A one-dimensional cluster A₃B₂ with contact forces

The real line holds three bosons A of mass 9 and two bosons B of mass 1. H = Σpᵢ²/2mᵢ + Σgᵢⱼδ(xᵢ − xⱼ) over ten pairs (ħ = 1), where g(AA) = −1, g(AB) = −2 and g(BB) = 2. Is A₃B₂ stable, and where is the bottom E of its spectrum?

Decimal bounds, including those on the margin of stability, are rounded outwards (lower ones down, upper ones up). Percentages come from the printed bounds.

A pair of reduced mass μ has the cusp exp(−κ|x|), with κ = −μg: κ(AA) = 1 × 9/2 = 9/2, κ(AB) = 2 × 9/10 = 9/5 and κ(BB) = −2 × 1/2 = −1. So A₂ is bound at −½ × 9/2 × 1 = −9/4 and AB is bound at −½ × 9/5 × 2 = −9/5.

Hall–Post: the internal kinetic energy is the sum of the pairs' relative ones with weights (mᵢ + mⱼ)/29, and each weight divides that pair's energy. Dropping the BB repulsion leaves E ≥ −3 × (9/4)/(18/29) − 6 × (9/5)/(10/29) = −8439/200 = −42.1950.

Barta: E is at least the least Hψ/ψ of any positive ψ. The product ψ of the ten cusps cancels every δ, and decays in each gap at the rate a = Σκ of the pairs spanning it. With vᵢ = −∂ᵢ ln ψ/mᵢ, the six orderings up to reflection have
ordering | a | v | Hψ/ψ = −Σ½mv² | probability
AAABB | 63/5, 81/5, 54/5, 22/5 | −7/5, −2/5, 3/5, 32/5, 22/5 | −441/50 − 18/25 − 81/50 − 512/25 − 242/25 = −1033/25 | 0.2161
AABAB | 63/5, 81/5, 67/5, 22/5 | −7/5, −2/5, 14/5, 1, 22/5 | −441/50 − 18/25 − 98/25 − 9/2 − 242/25 = −691/25 | 0.1742
AABBA | 63/5, 81/5, 67/5, 63/5 | −7/5, −2/5, 14/5, 4/5, 7/5 | −441/50 − 18/25 − 98/25 − 8/25 − 441/50 = −113/5 | 0.0608
ABAAB | 63/5, 67/5, 67/5, 22/5 | −7/5, −4/5, 0, 1, 22/5 | −441/50 − 8/25 − 9/2 − 242/25 = −583/25 | 0.2106
ABABA | 63/5, 67/5, 67/5, 63/5 | −7/5, −4/5, 0, 4/5, 7/5 | −441/50 − 8/25 − 8/25 − 441/50 = −457/25 | 0.0368
BAAAB | 22/5, 67/5, 67/5, 22/5 | −22/5, −1, 0, 1, 22/5 | −242/25 − 9/2 − 9/2 − 242/25 = −709/25 | 0.3015
The least value, in AAABB, proves E ≥ −1033/25 = −41.3200. The probabilities go as 1/Πa, halved for ABABA and BAAAB with no separate mirror image, and averaging with their unrounded values gives E ≤ −29.2531.

The v need not be a gradient. Squaring ∂ᵢ + mᵢvᵢ proves E ≥ −max Σ½mv² whenever the separation speeds of two neighbours, before and after their exchange, add up to at least −2g: 2 for AA, 4 for AB and −4 for BB. The optimum rounds to this, with v reversed and negated in mirror images.
ordering | v | Σ½mv²
AAABB | −1.32, −0.32, 0.68, 5.32, 3.32 | 30.0448
AABAB | −1.51, −0.51, 1.99, 1.35, 4.11 | 30.05825
AABBA | −1.56, −0.56, 2.54, 0.54, 1.78 | 29.9918
ABAAB | −1.72, −1.31, 0.19, 1.19, 4.28 | 29.86495
ABABA | −1.81, −0.9, 0, 0.9, 1.81 | 30.2949
BAAAB | −4.59, −1, 0, 1, 4.59 | 30.0681
In AAABB, for instance, AA has 2 × 1 = 2, AB has 4.64 − 0.64 = 4 with AABAB and BB has 2 × (−2) = −4. Hence E ≥ −30.2949.

For an upper bound, let the rate in a gap depend freely on the two groups that it separates: a = 13.4 for A–A₂B₂, 4.2 for B–A₃B, 16.6 for A₂–AB₂, 14.4 for AB–A₂B and 9.7 for B₂–A₃.
ordering | probability, rounded to sum to 1 | v | Σ½mv² | contacts Σga
AAABB | 0.2486 | −67/45, −16/45, 23/30, 5.5, 4.2 | 37.13 | −13.4 − 16.6 − 19.4 + 8.4 = −41
AABAB | 0.1675 | −67/45, −16/45, 2.2, 17/15, 4.2 | 27.56 | −13.4 − 33.2 − 28.8 − 8.4 = −83.8
AABBA | 0.0525 | −67/45, −16/45, 2.2, 1, 67/45 | 23.44 | −13.4 − 33.2 + 28.8 − 26.8 = −44.6
ABAAB | 0.1931 | −67/45, −1, 0, 17/15, 4.2 | 25.08 | −26.8 − 28.8 − 14.4 − 8.4 = −78.4
ABABA | 0.0303 | −67/45, −1, 0, 1, 67/45 | 20.95 | −26.8 − 28.8 − 28.8 − 26.8 = −111.2
BAAAB | 0.3080 | −4.2, −17/15, 0, 17/15, 4.2 | 29.20 | −8.4 − 14.4 − 14.4 − 8.4 = −45.6
The unrounded entries give E ≤ −29.5695, and sums of 3, 8 and 24 such functions, with identical particles told apart and then symmetrized, give −29.6084, −29.6919 and −29.7239 (6.4 s).

Against E ≤ −29.7239, relative gaps are 42% for Hall–Post, 39% for Barta and 1.0% for the unrounded v, whose bound is −30.0259 (20 ms). Dropping the BB repulsion lowers that to −34.071. Uncertified, the optimum's multipliers (and the trial state) give probability 0.296 (0.293) to BAAAB, 0.303 (0.269) to AAABB and 0.175 (0.191) to ABAAB, the trial state's three likeliest orderings, while ⟨δ⟩ is 7.18 (7.28) for AA, 3.49 (3.42) for AB and 1.69 (1.77) for BB.

The same bound on the fragments gives thresholds of at least −21.3801 for B + A₃B, at least −11.6951 for A + A₂B₂, at least −10.0037 for AB + A₂B, −9 for B₂ + A₃ and at least −4.8355 for A₂ + AB₂. So A₃B₂ is stable, by at least 8.3438, or about 28% of |E|.